Ising model on the centred square lattice, with J₁, J₂, J₂′, J₃′ and J₄

The infinite centred square lattice consists of the integer points (x, y), of type A where x + y is even and B where it is odd, with metric R² = x² + y². Each site has a spin σ = ±1, and H = Σ J σᵢσⱼ, counting each pair once, with couplings labelled by symmetry class.

class | R² | example | pairs per site
1 | 1 | (0,0) to (1,0), A–B | 2
2 | 2 | (0,0) to (1,1), A–A | 1
2′ | 2 | (1,0) to (0,1), B–B | 1
3′ | 4 | (−1,0) to (1,0), B–B | 1
4 | 5 | (0,0) to (2,1), A–B | 4

Bound the ground-state energy per site, E₀, for (J₁, J₂, J₂′, J₃′, J₄) = (3, −1, 1, 1, −1), (−5, −1, 1, 2, 1), (−6, 1, 2, −1, −1), (2, 1, −1, 2, 1) and (5, 5, 4, 5, 2).

With spatial averages C = ⟨σᵢσⱼ⟩, the energy per site is E = 2J₁C₁ + J₂C₂ + J₂′C₂′ + J₃′C₃′ + 4J₄C₄. An inequality that holds in every state of a small cluster can be averaged over all the cluster's symmetry images. That makes it a linear constraint on these moments in any configuration, periodic or not. Below, a, b, c, … are the values on a cluster's sites, in order, and brackets give the classes of their pairs. Each step adds a constraint that the last optimum violates, and minimizes E again. The steps were picked from a wider search, with the final certificate known.

For (3, −1, 1, 1, −1), E = 6C₁ − C₂ + C₂′ + C₃′ − 4C₄. Term by term, E ≥ −13 at the moments (C₁, C₂, C₂′, C₃′, C₄) = (−1, 1, −1, −1, 1).
On the triangle a (0,0), b (2,1), c (1,2) [bc in class 2′; ab, ac in 4], ⟨(b+c−a)²⟩ = 3 + 2C₂′ − 4C₄ ≥ 1, as the sum is odd, so L₁ = 1 + C₂′ − 2C₄ ≥ 0. It was −2 at the last optimum; now linear programming gives E ≥ −11 at (−1, 1, 1, −1, 1).
On the triangle a (−1,0), b (0,0), c (1,1) [ab in 1; bc in 2; ac in 4], (a+b−c)² ≥ 1 gives L₂ = 1 + C₁ − C₂ − C₄ ≥ 0. It was −2; now E ≥ −9 at (−1, −1, 1, −1, 1).
On (−1,0), (0,0), (1,0) [ab, bc in 1; ac in 3′], (a+b+c)² ≥ 1 gives L₃ = 1 + 2C₁ + C₃′ ≥ 0. It was −2; now E ≥ −7 at (−1, −1, 1, 1, 1).
On (0,0), (0,1), (2,1) [ab in 1; bc in 3′; ac in 4], (a+b−c)² ≥ 1 gives L₄ = 1 + C₁ − C₃′ − C₄ ≥ 0. It was −2; now E ≥ −5 at (−2/3, 1/3, −1, 1/3, 0).
The certificate is E + 5 = L₁ + L₂ + 2L₃ + L₄, in which no term is negative. From above, a search of periodic cells suggests σ = −1 only where 2x + y ≡ 0, 1 mod 4 (8-site cell). Per cell 12 of 16, 4 of 8, 4 of 8, 4 of 8 and 8 of 32 pairs are antiparallel, and the moments are (−1/2, 0, 0, 0, 1/2), so E₀ = −5.
Relative to the ordering energy (a uniformly random configuration’s energy minus this one’s), 5, the gap went 160%, 120%, 80%, 40%, 0, and dropping one constraint reopens it to 40% (L₁), 27% (L₂), 80% (L₃) or 40% (L₄). The simpler choice of σ = −1 on type A and σ = +1 on type B has moments (−1, 1, 1, 1, −1), so the certificate's nonzero term is L₁ = 4, and it lies 4 above the lower bound.

For (−5, −1, 1, 2, 1), E = −10C₁ − C₂ + C₂′ + 2C₃′ + 4C₄. With L₁ to L₄, E ≥ −18 at (1, 1, −1, −1, −1).
On the sites of L₃, (a−b+c)² ≥ 1 gives L₅ = 1 − 2C₁ + C₃′ ≥ 0. It was −2; now E ≥ −14 at (1, 1, −1, 1, −1).
On the sites of L₄, (a−b+c)² ≥ 1 gives L₆ = 1 − C₁ − C₃′ + C₄ ≥ 0. It was −2; now E ≥ −10 at (1/3, 1, −1, −1/3, −1).
On the sites of L₂, (a−b+c)² ≥ 1 gives L₇ = 1 − C₁ − C₂ + C₄ ≥ 0. It was −4/3; now E ≥ −26/3 at (1/3, −1/3, −1, −1/3, −1).
On (0,0), (1,0), (0,1) [ab, ac in 1; bc in 2′], (b+c−a)² ≥ 1 gives L₈ = 1 − 2C₁ + C₂′ ≥ 0. It was −2/3; now E ≥ −8 at (1/3, −1/3, −1/3, −1/3, −1).
On (−1,0), (1,0), (0,2) [ab in 3′; ac, bc in 4], (a+b+c)² ≥ 1 gives L₉ = 1 + C₃′ + 2C₄ ≥ 0. It was −4/3; now E ≥ −7 at (1/2, 0, 0, 0, −1/2).
The certificate is E + 7 = (11/4)L₅ + (3/2)L₆ + L₇ + L₈ + (3/4)L₉. Take σ = −1 only where y ≡ 0, 1 mod 4 (8-site cell). Per cell 4 of 16, 4 of 8, 4 of 8, 4 of 8 and 24 of 32 pairs are antiparallel, which matches the optimum, so E₀ = −7.
Relative to the ordering energy, 7, the gap went 157%, 100%, 43%, 24%, 14%, 0, and dropping one constraint reopens it to 57% (L₅), 43% (L₆), 14% (L₇), 14% (L₈) or 14% (L₉). For general couplings the multipliers are (J₂ + J₃′ − 3J₁ − 3J₂′ − 2J₄)/4 on L₅, (J₂ + 2J₄ − J₁ − J₂′ − J₃′)/2 on L₆, −J₂ on L₇, J₂′ on L₈ and (J₁ + J₂ + J₂′ + J₃′ + 6J₄)/4 on L₉. Varying J₃′ alone, the proof holds for −1 ≤ J₃′ ≤ 5. Below −1 the structure is beaten by σ = +1 everywhere, with moments (1, 1, 1, 1, 1).

For (−6, 1, 2, −1, −1), E = −12C₁ + C₂ + 2C₂′ − C₃′ − 4C₄. With L₁ to L₉, E ≥ −16 at (1, −1, 1, 1, 1).
On (0,−1), (2,0), (1,1) [bc in 2; ab, ac in 4], (b+c−a)² ≥ 1 gives L₁₀ = 1 + C₂ − 2C₄ ≥ 0. It was −2; now E ≥ −14 at (1, 1, 1, 1, 1).
The certificate is E + 14 = L₁ + L₈ + L₁₀ + 10(1 − C₁) + (1 − C₃′). Take σ = +1 everywhere. Per cell 0 of 4, 0 of 2, 0 of 2, 0 of 2 and 0 of 8 pairs are antiparallel, which matches the optimum, so E₀ = −14.
Relative to the ordering energy, 14, the gap went 14%, 0, and dropping one constraint reopens it to 14% (L₁₀). Dropping just L₁ or L₈ costs nothing. For general couplings the multipliers are −J₂ − 2J₄ on L₁, J₂ + J₂′ + 2J₄ on L₈, J₂ on L₁₀, −2J₁ − 2J₂ − 2J₂′ − 4J₄ on (1 − C₁) and −J₃′ on (1 − C₃′). Varying J₄ alone, the proof holds for −3/2 ≤ J₄ ≤ −1/2.

For (2, 1, −1, 2, 1), E = 4C₁ + C₂ − C₂′ + 2C₃′ + 4C₄. With L₁ to L₁₀, E ≥ −8 at (−1, −1, 1, 1, −1).
On (0,0), (1,0), (1,1) [ab, bc in 1; ac in 2], (a+b+c)² ≥ 1 gives L₁₁ = 1 + 2C₁ + C₂ ≥ 0. It was −2; now E ≥ −6 at (−1, 1, 1, 1, −1).
The certificate is E + 6 = L₃ + L₉ + L₁₁ + (1 − C₂′) + 2(1 + C₄). Take σ = −1 on type A and σ = +1 on type B. Per cell 4 of 4, 0 of 2, 0 of 2, 0 of 2 and 8 of 8 pairs are antiparallel, which matches the optimum, so E₀ = −6.
Relative to the ordering energy, 6, the gap went 33%, 0, and dropping one constraint reopens it to 33% (L₉) or 33% (L₁₁). Dropping just L₃ costs nothing. As C₃′ = 1 + L₉ − 2(1 + C₄), and C₃′ ≤ 1 always, any configuration within ε of E₀ has 1 − ε ≤ C₃′ ≤ 1.

For (5, 5, 4, 5, 2), E = 10C₁ + 5C₂ + 4C₂′ + 5C₃′ + 8C₄. With L₁ to L₁₁, E ≥ −14 at (0, −1, −1, −1, 0).
On (−1,0), (1,0), (0,1) [ac, bc in 2′; ab in 3′], (a+b+c)² ≥ 1 gives L₁₂ = 1 + 2C₂′ + C₃′ ≥ 0. It was −2; now E ≥ −12 at (−1, 1, −1, 1, −1).
On the sites of L₁, (a+b+c)² ≥ 1 gives L₁₃ = 1 + C₂′ + 2C₄ ≥ 0. It was −2; now E ≥ −32/3 at (−1/3, −1/3, −1/3, −1/3, −1/3).
On a (0,0), b (1,0), c (0,1), d (2,1), e (1,2) [ab, ac in 1; bc, bd, ce, de in 2′; be, cd in 3′; ad, ae in 4], ⟨(a+b+c+d+e)²⟩ = 5 + 4C₁ + 8C₂′ + 4C₃′ + 4C₄ ≥ 1, so L₁₄ = 1 + C₁ + 2C₂′ + C₃′ + C₄ ≥ 0. It was −2/3; now E ≥ −10 at (0, −1, −1/5, −1/5, −2/5).
The certificate is E + 10 = 3L₉ + 4L₁₁ + 2L₁₄ + (1 + C₂). Take σ = −1 only at (0,0), (1,0), (0,1), (0,2), with periods (2,2), (2,−2) (8-site 2×2 cell). Per cell 8 of 16, 8 of 8, 4 of 8, 8 of 8 and 16 of 32 pairs are antiparallel, and the moments are (0, −1, 0, −1, 0), so E₀ = −10.
Relative to the ordering energy, 10, the gap went 40%, 20%, 6.7%, 0, and dropping one constraint reopens it to 40% (L₉), 40% (L₁₁) or 6.7% (L₁₄). The simpler choice of σ = −1 on type A and σ = +1 on type B has moments (−1, 1, 1, 1, −1), so the certificate's nonzero terms are L₁₄ = 2 and 1 + C₂ = 2, and it lies 2·2 + 2 = 6 above the lower bound.

The searches whose results were kept took 0.5 s.